A one-dimensional cluster A₃BC with contact forces

The real line holds three bosons A of mass 1, one particle B of mass 1 and one particle C of mass 1. H = Σpᵢ²/2mᵢ + Σgᵢⱼδ(xᵢ − xⱼ) over ten pairs (ħ = 1), where g(AA) = −2, g(AB) = −1, g(AC) = −2 and g(BC) = −3. Is A₃BC stable, and where is the bottom E of its spectrum?

Decimal bounds, including those on the margin of stability, are rounded outwards (lower ones down, upper ones up). Percentages come from the printed bounds.

A pair of reduced mass μ has the cusp exp(−κ|x|), with κ = −μg: κ(AA) = 2 × 1/2 = 1, κ(AB) = 1 × 1/2 = 1/2, κ(AC) = 2 × 1/2 = 1 and κ(BC) = 3 × 1/2 = 3/2. So A₂ is bound at −½ × 1 × 2 = −1, AB is bound at −½ × 1/2 × 1 = −1/4, AC is bound at −½ × 1 × 2 = −1 and BC is bound at −½ × 3/2 × 3 = −9/4.

Hall–Post: the internal kinetic energy is the sum of the pairs' relative ones with weights (mᵢ + mⱼ)/5, and each weight divides that pair's energy. That gives E ≥ −3 × 1/(2/5) − 3 × (1/4)/(2/5) − 3 × 1/(2/5) − (9/4)/(2/5) = −45/2 = −22.5000.

Barta: E is at least the least Hψ/ψ of any positive ψ. The product ψ of the ten cusps cancels every δ, and decays in each gap at the rate a = Σκ of the pairs spanning it. With vᵢ = −∂ᵢ ln ψ/mᵢ, the ten orderings up to reflection have
ordering | a | v | Hψ/ψ = −Σ½mv² | probability
AAABC | 7/2, 5, 9/2, 9/2 | −7/2, −3/2, 1/2, 0, 9/2 | −35/2 | 0.1013
AAACB | 7/2, 5, 9/2, 3 | −7/2, −3/2, 1/2, 3/2, 3 | −13 | 0.1520
AABAC | 7/2, 5, 6, 9/2 | −7/2, −3/2, −1, 3/2, 9/2 | −19 | 0.0760
AABCA | 7/2, 5, 6, 7/2 | −7/2, −3/2, −1, 5/2, 7/2 | −17 | 0.0977
AACAB | 7/2, 5, 11/2, 3 | −7/2, −3/2, −1/2, 5/2, 3 | −15 | 0.1243
AACBA | 7/2, 5, 11/2, 7/2 | −7/2, −3/2, −1/2, 2, 7/2 | −31/2 | 0.1066
ABAAC | 7/2, 11/2, 6, 9/2 | −7/2, −2, −1/2, 3/2, 9/2 | −39/2 | 0.0691
ABACA | 7/2, 11/2, 6, 7/2 | −7/2, −2, −1/2, 5/2, 7/2 | −35/2 | 0.0888
ACAAB | 7/2, 6, 11/2, 3 | −7/2, −5/2, 1/2, 5/2, 3 | −17 | 0.1036
BAAAC | 3, 11/2, 6, 9/2 | −3, −5/2, −1/2, 3/2, 9/2 | −19 | 0.0806
The least value, in ABAAC, proves E ≥ −39/2 = −19.5000. The probabilities go as 1/Πa, and averaging with their unrounded values gives E ≤ −12589/760 ≤ −16.5644.

The v need not be a gradient. Squaring ∂ᵢ + mᵢvᵢ proves E ≥ −max Σ½mv² whenever the separation speeds of two neighbours, before and after their exchange, add up to at least −2g: 4 for AA, 2 for AB, 4 for AC and 6 for BC. The optimum rounds to this, with v reversed and negated in mirror images.
ordering | v | Σ½mv²
AAABC | −3.55, −1.55, 0.45, 0.38, 4.25 | 16.7072
AAACB | −3.75, −1.75, 0.25, 1.57, 3.7 | 16.6712
AABAC | −3.42, −1.42, −0.69, 1.38, 4.16 | 16.69945
AABCA | −3.48, −1.48, −0.94, 2.34, 3.56 | 16.6668
AACAB | −3.72, −1.72, −0.25, 2.43, 3.26 | 16.6959
AACBA | −3.65, −1.65, −0.43, 2.29, 3.46 | 16.7228
ABAAC | −3.27, −1.79, −0.52, 1.48, 4.12 | 16.6661
ABACA | −3.32, −1.99, −0.53, 2.25, 3.61 | 16.679
ACAAB | −3.69, −2.14, 0.39, 2.39, 3.06 | 16.71175
BAAAC | −2.91, −2.39, −0.39, 1.61, 4.06 | 16.704
In AAACB, for instance, AA has 2 × 2 = 4, AC has 1.32 + 2.68 = 4 with AACAB and CB has 2.13 + 3.87 = 6 with AAABC. Hence E ≥ −16.7228.

For an upper bound, let the rate in a gap depend freely on the two groups that it separates: a = 3.5 for A–A₂BC, 3.2 for B–A₃C, 4.3 for C–A₃B, 5.1 for A₂–ABC, 5.5 for AB–A₂C, 5.9 for AC–A₂B and 4.8 for BC–A₃.
ordering | probability | v | Σ½mv² | contacts Σga
AAABC | 0.1008 | −3.5, −1.6, 0.3, 0.5, 4.3 | 16.82 | −7 − 10.2 − 4.8 − 12.9 = −34.9
AAACB | 0.1354 | −3.5, −1.6, 0.3, 1.6, 3.2 | 13.85 | −7 − 10.2 − 9.6 − 9.6 = −36.4
AABAC | 0.0820 | −3.5, −1.6, −0.8, 1.6, 4.3 | 18.25 | −7 − 5.1 − 5.9 − 8.6 = −26.6
AABCA | 0.1007 | −3.5, −1.6, −0.8, 2.4, 3.5 | 16.73 | −7 − 5.1 − 17.7 − 7 = −36.8
AACAB | 0.1182 | −3.5, −1.6, −0.4, 2.3, 3.2 | 15.25 | −7 − 10.2 − 11 − 3.2 = −31.4
AACBA | 0.1081 | −3.5, −1.6, −0.4, 2, 3.5 | 15.61 | −7 − 10.2 − 16.5 − 3.5 = −37.2
ABAAC | 0.0760 | −3.5, −2, −0.4, 1.6, 4.3 | 18.73 | −3.5 − 5.5 − 11.8 − 8.6 = −29.4
ABACA | 0.0934 | −3.5, −2, −0.4, 2.4, 3.5 | 17.21 | −3.5 − 5.5 − 11.8 − 7 = −27.8
ACAAB | 0.1022 | −3.5, −2.4, 0.4, 2.3, 3.2 | 16.85 | −7 − 11.8 − 11 − 3.2 = −33
BAAAC | 0.0832 | −3.2, −2.3, −0.4, 1.6, 4.3 | 18.37 | −3.2 − 11 − 11.8 − 8.6 = −34.6
The unrounded entries give E ≤ −16.6251, and sums of 3, 8 and 24 such functions, with identical particles told apart and then symmetrized, give −16.6372, −16.6511 and −16.6553 (1.6 s).

Against E ≤ −16.6553, relative gaps are 35% for Hall–Post, 17% for Barta and 0.22% for the unrounded v, whose bound is −16.6926 (10 ms). Uncertified, the optimum's multipliers (and the trial state) give probability 0.119 (0.129) to AAACB, 0.110 (0.114) to AACAB and 0.104 (0.106) to AACBA, the trial state's three likeliest orderings, while ⟨δ⟩ is 1.83 (1.83) for AA, 1.57 (1.59) for AB, 1.91 (1.90) for AC and 2.08 (2.06) for BC.

The same bound on the fragments gives thresholds of −10 for B + A₃C, at least −8.7913 for A + A₂BC, −25/4 for BC + A₃, at least −5.8985 for C + A₃B, at least −5.3004 for A₂ + ABC, −17/4 for AB + A₂C and at least −2.8832 for AC + A₂B. So A₃BC is stable, by at least 6.6553 and at most 6.6926, against B + A₃C.